Gap of a valence-bond solid of spin 2

An infinite chain of sites A of spin 2 has H = Σhᵢ, with h = 10P(3) + P(4) on each bond, where P(J) projects two neighbours on total spin J. Bound the bulk gap Δ.

All bounds are rounded outwards (lower ones down, upper ones up). The percentage width comes from the printed bounds, as does the percentage after “at least”, which is rounded down.

The ground state Ω has n = 2 spin-½ singlets on AA, which caps J at 2, and is unique by the AKLT argument. With x = Sᵢ·Sᵢ₊₁:
AA: J = 0, 1, 2, 3, 4 has x = −6, −5, −3, 0, 4, so h = −(x + 6)(x + 5)(x + 3)(69x − 280)/2520

Upper bounds. The single mode ΣuᵢSᵢᶻΩ is orthogonal to Ω. Sᵢᶻ raises a bond's total spin J by at most 1, so the bond costs K|uᵢ − uᵢ₊₁|², with K the product of the top J's probability, the mean squared matrix element and the first penalty. Correlations are ⟨SᵢᶻSⱼᶻ⟩ = (Sᵢ+1)(Sⱼ+1)/3 times −n/(n+2) for each bond between.
bond | J: probability | squared element | K | −n/(n+2)
AA | 0: 1/5, 1: 9/20, 2: 7/20 | 2 → 3: 4/5 | 14/5 | −1/2
For uᵢ = (−1)ⁱ a cell has energy 56/5 and squared norm 8, so Δ ≤ 7/5. Optimizing a plane wave that alters Ω's matrix-product tensors on 1, 2, 3, 4 sites (6, 28, 122, 552 parameters, 3 s) gives Δ ≤ 0.997, 0.987, 0.930, 0.873 at a phase per cell of 0, 0, π, π. On 3 sites, waves with Sᶻ = 0, 1, 2 give 0.930, 0.930, 0.983.

On three sites the penalized spins of the two bonds overlap by 6j symbols. The lowest sectors of h₁ + h₂ with several states in which both bonds can be penalized:
sites | total spin | bond spins | overlaps | least nonzero level
AAA | 1 | 3 × 3 | [[1/5]] | 8
AAA | 2 | 3,4 × 3,4 | [[1/2,3√7/70], [3√7/70,1/70]] | (70E² − 419E + 336)(70E² − 1121E + 1056) = 0, E = 0.9539
AAA | 3 | 3,4 × 3,4 | [[7/10,√21/14], [√21/14,1/14]] | 1/2
AAA | 4 | 3,4 × 3,4 | [[1/2,√77/14], [√77/14,3/14]] | (14E − 81)(14E² − 227E + 200) = 0, E = 0.9350
AAA | 5 | 3,4 × 3,4 | [[−1/2,√3/2], [√3/2,1/2]] | 13/2
Over all sectors, listed or not, the nonzero levels are at least 1/2 on AAA. As H² ≥ Σ(hᵢ + hᵢ₊₁)² − Σhᵢ², and h² is at most its largest weight times h, H² ≥ γH holds with γ = 1/2 + 1/2 − 10, which is not positive.

Lower bounds. Let εₘ be the least nonzero level of m consecutive terms with open ends. Terms more than 1 apart commute, so their products are ≥ 0, and ‖h‖ ≤ 10. Squaring the block and adding its translates, as Knabe did, then gives Δ ≥ (mεₘ − 10)/(m − 1), which no length below makes positive. More flexibly, a semidefinite program makes Σᵢⱼhᵢhⱼ/(m − |i − j|) − γΣhᵢ/m + Y⊗1 − 1⊗Y ≥ 0 on the block, where Y acts on the excited states of m − 1 terms, within each total spin. Over all translates Y cancels and only distant products are missing, so H² ≥ γH and Δ ≥ γ.
m | largest matrix | εₘ ≥ | its total spin | unknowns in Y | γ | seconds
2 | 5 | 1/2 | 3 | 2 | fails (≈ −4.8) | 0.02
3 | 17 | 0.5103 | 2 | 33 | fails (≈ −0.31) | 0.06
4 | 70 | 0.6114 | 3 | 552 | 0.472 | 0.6
5 | 295 | 0.6196 | 2 | – | not run | 0.2

What mattered at m = 4. Each version of that inequality is limited by a worst block state (uncertified), whose products at distance 0, 1, … add up to about the best γ, in units of its energy. With Y = 0 it has 15, 35, 35, 15% of its energy on successive terms, whereas Y forces equal shares.
version | % of its energy in the leading parts of h | products by distance | γ
Y = 0 | P(3): 78, P(4): 22 | 8.031, −9.764, 0.812, 0.064 | none
no products beyond distance 1 | P(3): 80, P(4): 20 | 8.171, −9.682 | none
full | P(3): 62, P(4): 38 | 6.605, −7.085, 0.833, 0.119 | 0.472

So 0.472 ≤ Δ ≤ 0.873, a width of 46% of the upper bound. The bound from the best explicit u above is too high by at least 60%.